Lehmann's and Ritz's bounds from two functions for a hindered plane rotor

(a) A plane rotor has H = −d²/dθ² + V with V = (1/10) cos 2θ + (1/2) cos 3θ, on 2π-periodic functions and in units of its rotational constant. E₀ < E₁ < … are its levels among states odd in θ. Enclose E₀ and E₁ with 2 × 2 matrices.
(b) As in (a), with V = (1/2) cos 2θ + (1/2) cos 3θ.
(c) As in (a), with V = cos 2θ + (1/2) cos 3θ.

Bounds, including those on roots, are rounded outwards (lower ones down, upper ones up). Percentage gaps come from the rounded numbers as printed.

(a) Writing ψ = f(θ) sin θ turns H into −∇² + V on f, where ∇²f = f″ + 2f′ cot θ, with weight sin²θ, and V gains the constant 1. With c = cos θ ∈ [−1, 1] and the constant 1 included, V = 2c³ + c²/5 − 3c/2 + 9/10.

Without V, level n is n(n + 2). Since
  V − 2/5 = 2c³ + c²/5 − 3c/2 + 1/2 = 2(c − 1/2)²(c + 1) + c²/5 ≥ 0
min–max gives E₂ ≥ 8 + 2/5 = 42/5.

Put K = H − 42/5, and take χ₁ = 1 and χ₂ = c. Then Kχ₁ = 2c³ + c²/5 − 3c/2 − 15/2 and Kχ₂ = 2c⁴ + c³/5 − 3c²/2 − 9c/2. Averaging over the normalized measure, ⟨cⁿ⁺²⟩/⟨cⁿ⟩ = (n + 1)/(n + 4) and odd moments vanish, so ⟨c²⟩ = 1/4, ⟨c⁴⟩ = 1/8, ⟨c⁶⟩ = 5/64 and ⟨c⁸⟩ = 7/128. Then
  A₁₁ = (χ₁, Kχ₁) = ⟨2c³ + c²/5 − 3c/2 − 15/2⟩ = 1/20 − 15/2 = −149/20
  A₁₂ = (χ₁, Kχ₂) = ⟨2c⁴ + c³/5 − 3c²/2 − 9c/2⟩ = 1/4 − 3/8 = −1/8
  A₂₂ = (χ₂, Kχ₂) = ⟨2c⁵ + c⁴/5 − 3c³/2 − 9c²/2⟩ = 1/40 − 9/8 = −11/10
  B₁₁ = (Kχ₁, Kχ₁) = ⟨4c⁶ + 4c⁵/5 − 149c⁴/25 − 153c³/5 − 3c²/4 + 45c/2 + 225/4⟩ = 5/16 − 149/200 − 3/16 + 225/4 = 5563/100
  B₁₂ = (Kχ₁, Kχ₂) = ⟨4c⁷ + 4c⁶/5 − 149c⁵/25 − 123c⁴/5 − 3c³/20 + 18c² + 135c/4⟩ = 1/16 − 123/40 + 9/2 = 119/80
  B₂₂ = (Kχ₂, Kχ₂) = ⟨4c⁸ + 4c⁷/5 − 149c⁶/25 − 93c⁵/5 + 9c⁴/20 + 27c³/2 + 81c²/4⟩ = 7/32 − 149/320 + 9/160 + 81/16 = 1559/320
and the overlaps are S = [[1, 0], [0, 1/4]]. A is negative definite, with determinant 13087/1600.

Write E = 42/5 − s. Ritz's det(A + sS) = 0 is 400s² − 4740s + 13087 = 0, with roots of at least 7.4703 and 4.3796. Lehmann's det(B + sA) = 0 is 261740s² − 3107731s + 8601912 = 0, with roots of at most 7.4794 and 4.3941. The latter is Ritz's method for 1/K on the vectors Kχ, and gives lower bounds on E₀ and E₁, since K has no third negative level.

So 0.9206 ≤ E₀ ≤ 0.9297 and 4.0059 ≤ E₁ ≤ 4.0204, gaps of 0.29% and 0.47% of the numerical spacing. The uncertified numerical values are 0.92507 and 4.01732.

(b) With c = cos θ ∈ [−1, 1] and the constant 1 included, V = 2c³ + c² − 3c/2 + 1/2.

Without V, level n is n(n + 2). Since
  V − 1/8 = 2c³ + c² − 3c/2 + 3/8 = (c − 3/8)²(2c + 197/80) + (3/80)(c + 7/8)² ≥ 0
min–max gives E₂ ≥ 8 + 1/8 = 65/8.

Put K = H − 65/8, and take χ₁ = 1 and χ₂ = c. Then Kχ₁ = 2c³ + c² − 3c/2 − 61/8 and Kχ₂ = 2c⁴ + c³ − 3c²/2 − 37c/8. Averaging over the normalized measure, ⟨cⁿ⁺²⟩/⟨cⁿ⟩ = (n + 1)/(n + 4) and odd moments vanish, so ⟨c²⟩ = 1/4, ⟨c⁴⟩ = 1/8, ⟨c⁶⟩ = 5/64 and ⟨c⁸⟩ = 7/128. Then
  A₁₁ = (χ₁, Kχ₁) = ⟨2c³ + c² − 3c/2 − 61/8⟩ = 1/4 − 61/8 = −59/8
  A₁₂ = (χ₁, Kχ₂) = ⟨2c⁴ + c³ − 3c²/2 − 37c/8⟩ = 1/4 − 3/8 = −1/8
  A₂₂ = (χ₂, Kχ₂) = ⟨2c⁵ + c⁴ − 3c³/2 − 37c²/8⟩ = 1/8 − 37/32 = −33/32
  B₁₁ = (Kχ₁, Kχ₁) = ⟨4c⁶ + 4c⁵ − 5c⁴ − 67c³/2 − 13c² + 183c/8 + 3721/64⟩ = 5/16 − 5/8 − 13/4 + 3721/64 = 3493/64
  B₁₂ = (Kχ₁, Kχ₂) = ⟨4c⁷ + 4c⁶ − 5c⁵ − 55c⁴/2 − 10c³ + 147c²/8 + 2257c/64⟩ = 5/16 − 55/16 + 147/32 = 47/32
  B₂₂ = (Kχ₂, Kχ₂) = ⟨4c⁸ + 4c⁷ − 5c⁶ − 43c⁵/2 − 7c⁴ + 111c³/8 + 1369c²/64⟩ = 7/32 − 25/64 − 7/8 + 1369/256 = 1101/256
and the overlaps are S = [[1, 0], [0, 1/4]]. A is negative definite, with determinant 1943/256.

Write E = 65/8 − s. Ritz's det(A + sS) = 0 is 64s² − 736s + 1943 = 0, with roots of at least 7.3941 and 4.1058. Lehmann's det(B + sA) = 0 is 124352s² − 1435808s + 3810449 = 0, with roots of at most 7.4124 and 4.134.

So 0.7126 ≤ E₀ ≤ 0.7309 and 3.9910 ≤ E₁ ≤ 4.0192, gaps of 0.56% and 0.86% of the numerical spacing. The uncertified numerical values are 0.71865 and 4.01164.

(c) With c = cos θ ∈ [−1, 1] and the constant 1 included, V = 2c³ + 2c² − 3c/2.

Without V, level n is n(n + 2). Since
  V + 1/4 = 2c³ + 2c² − 3c/2 + 1/4 = (c − 1/4)²(2c + 23/8) + (1/8)(c − 3/4)² ≥ 0
min–max gives E₂ ≥ 8 − 1/4 = 31/4.

Put K = H − 31/4, and take χ₁ = 1 and χ₂ = c. Then Kχ₁ = 2c³ + 2c² − 3c/2 − 31/4 and Kχ₂ = 2c⁴ + 2c³ − 3c²/2 − 19c/4. Averaging over the normalized measure, ⟨cⁿ⁺²⟩/⟨cⁿ⟩ = (n + 1)/(n + 4) and odd moments vanish, so ⟨c²⟩ = 1/4, ⟨c⁴⟩ = 1/8, ⟨c⁶⟩ = 5/64 and ⟨c⁸⟩ = 7/128. Then
  A₁₁ = (χ₁, Kχ₁) = ⟨2c³ + 2c² − 3c/2 − 31/4⟩ = 1/2 − 31/4 = −29/4
  A₁₂ = (χ₁, Kχ₂) = ⟨2c⁴ + 2c³ − 3c²/2 − 19c/4⟩ = 1/4 − 3/8 = −1/8
  A₂₂ = (χ₂, Kχ₂) = ⟨2c⁵ + 2c⁴ − 3c³/2 − 19c²/4⟩ = 1/4 − 19/16 = −15/16
  B₁₁ = (Kχ₁, Kχ₁) = ⟨4c⁶ + 8c⁵ − 2c⁴ − 37c³ − 115c²/4 + 93c/4 + 961/16⟩ = 5/16 − 1/4 − 115/16 + 961/16 = 847/16
  B₁₂ = (Kχ₁, Kχ₂) = ⟨4c⁷ + 8c⁶ − 2c⁵ − 31c⁴ − 91c³/4 + 75c²/4 + 589c/16⟩ = 5/8 − 31/8 + 75/16 = 23/16
  B₂₂ = (Kχ₂, Kχ₂) = ⟨4c⁸ + 8c⁷ − 2c⁶ − 25c⁵ − 67c⁴/4 + 57c³/4 + 361c²/16⟩ = 7/32 − 5/32 − 67/32 + 361/64 = 231/64
and the overlaps are S = [[1, 0], [0, 1/4]]. A is negative definite, with determinant 217/32.

Write E = 31/4 − s. Ritz's det(A + sS) = 0 is 8s² − 88s + 217 = 0, with roots of at least 7.267 and 3.732. Lehmann's det(B + sA) = 0 is 6944s² − 77248s + 193541 = 0, with roots of at most 7.314 and 3.812.

So 0.436 ≤ E₀ ≤ 0.483 and 3.938 ≤ E₁ ≤ 4.018, gaps of 1.3% and 2.3% of the numerical spacing. The uncertified numerical values are 0.4479 and 3.9952.